The third gap of the optical superlattice −12 cos 6x − 12 cos 8x

An atom on the infinite line has H = −d²/dx² + V with V = −12 cos 6x − 12 cos 8x, of period π, in recoil units. Bound the gap between bands 3 and 4.

Bounds are rounded outwards (lower ones down, upper ones up). Percentages, and bounds on the gap for this V, come from the printed numbers.

V is even, so by Floquet theory gap n lies between the levels aₙ and bₙ that grow out of cos nx and sin nx. Here they are a₃ and b₃, of antiperiod π. Adding the amplitudes gives V ≥ v = −24.

a₃ is the second level among cos x, cos 3x, cos 5x, …, where
V cos x = −6 cos 5x − 12 cos 7x − 6 cos 9x
V cos 3x = −6 cos 3x − 6 cos 5x − 6 cos 9x − 6 cos 11x
V cos 5x = −6 cos x − 6 cos 3x − 6 cos 11x − 6 cos 13x
V cos 7x = −12 cos x − 6 cos 13x − 6 cos 15x
Twice the mean of f(H − E)g, for f and g up to cos 7x, is the matrix

  [1 − E, 0, −6, −12]
  [0, 3 − E, −6, 0]
  [−6, −6, 25 − E, 0]
  [−12, 0, 0, 49 − E]

At E = 1.9 its pivots in Gaussian elimination (exact in sign) are −0.900, 1.10, 30.4 and −3.62. As two are negative, min–max gives a₃ < 1.9. On the omitted waves H − E ≥ q² + v − E, where q ≥ 9 is the wave number. So the Schur complement is at least the matrix minus Σ uuᵀ/(q² + v − E), with u each wave's column of couplings. For the lower bound take E = 1.2:

omitted | u | denominator
cos 9x | (−6, −6, 0, 0) | 81 − 24 − 1.2 = 55.8
cos 11x | (0, −6, −6, 0) | 121 − 24 − 1.2 = 95.8
cos 13x | (0, 0, −6, −6) | 169 − 24 − 1.2 = 143.8
cos 15x | (0, 0, 0, −6) | 225 − 24 − 1.2 = 199.8

The entries that change are
(1, 1): −0.2 − 36/55.8 ≈ −0.845161
(1, 2): 0 − 36/55.8 ≈ −0.645161
(2, 2): 1.8 − 36/55.8 − 36/95.8 ≈ 0.779056
(2, 3): −6 − 36/95.8 ≈ −6.375783
(3, 3): 23.8 − 36/95.8 − 36/143.8 ≈ 23.173869
(3, 4): 0 − 36/143.8 ≈ −0.250348
(4, 4): 47.8 − 36/143.8 − 36/199.8 ≈ 47.369472

The pivots become −0.845, 1.27, 63.2 and 0.261. As only one is negative, a₃ ≥ 1.2.

b₃ is the second level among sin x, sin 3x, sin 5x, …, where
V sin x = 6 sin 5x − 6 sin 9x
V sin 3x = 6 sin 3x + 6 sin 5x − 6 sin 9x − 6 sin 11x
V sin 5x = 6 sin x + 6 sin 3x − 6 sin 11x − 6 sin 13x
V sin 7x = −6 sin 13x − 6 sin 15x
Up to sin 7x the matrix is

  [1 − E, 0, 6, 0]
  [0, 15 − E, 6, 0]
  [6, 6, 25 − E, 0]
  [0, 0, 0, 49 − E]

At E = 12.7 its pivots are −11.7, 2.30, −0.275 and 36.3. As two are negative, b₃ < 12.7. For the lower bound take E = 12:

omitted | u | denominator
sin 9x | (−6, −6, 0, 0) | 81 − 24 − 12 = 45
sin 11x | (0, −6, −6, 0) | 121 − 24 − 12 = 85
sin 13x | (0, 0, −6, −6) | 169 − 24 − 12 = 133
sin 15x | (0, 0, 0, −6) | 225 − 24 − 12 = 189

The entries that change are
(1, 1): −11 − 36/45 ≈ −11.8000
(1, 2): 0 − 36/45 ≈ −0.8000
(2, 2): 3 − 36/45 − 36/85 ≈ 1.7765
(2, 3): 6 − 36/85 ≈ 5.5765
(3, 3): 13 − 36/85 − 36/133 ≈ 12.3058
(3, 4): 0 − 36/133 ≈ −0.2707
(4, 4): 37 − 36/133 − 36/189 ≈ 36.5388

The pivots become −11.8, 1.83, 0.758 and 36.4. As only one is negative, b₃ ≥ 12.

So 10.1 ≤ b₃ − a₃ ≤ 11.5. With other numbers of waves in each sector:

waves | a₃ | b₃ | uncertainty/gap | time
2 | [−0.7, 3.1] | [0, 16] | 182% | 2 ms
3 | [0.8, 2.3] | [12.07, 12.67] | 19% | 2 ms
4 | [1.20, 1.89] | [12.07, 12.67] | 12% | 2 ms
5 | [1.25, 1.70] | [12.21, 12.40] | 5.9% | 2 ms
6 | [1.3437, 1.3469] | [12.247, 12.279] | 0.32% | 2 ms
7 | [1.3438, 1.3459] | [12.2516, 12.2538] | 0.039% | 2 ms
8 | [1.3439, 1.3456] | [12.2517, 12.2532] | 0.029% | 3 ms
9 | [1.34402, 1.34437] | [12.251891, 12.251950] | 0.0037% | 2 ms
10 | [1.34404580, 1.34404654] | [12.251895, 12.251907] | 0.00012% | 4 ms

The gap therefore lies in [10.90784846, 10.90786120].

Perturbatively, a₃ − b₃ is about twice the amplitude for scattering from wave number −3 to 3. Keeping only forward steps:
−3 → 3: −6
Twice that is about −12.0, which is 1.10 times the true value.

Changing one amplitude:

amplitude of cos 8x | a₃ − b₃
12 | [−10.2, −10.1]
0 | [−12.0, −11.9]
−6 | [−11.6, −11.5]
−12 | [−11.0, −10.9]
−24 | [−9.93, −9.92]
−36 | [−9.64, −9.63]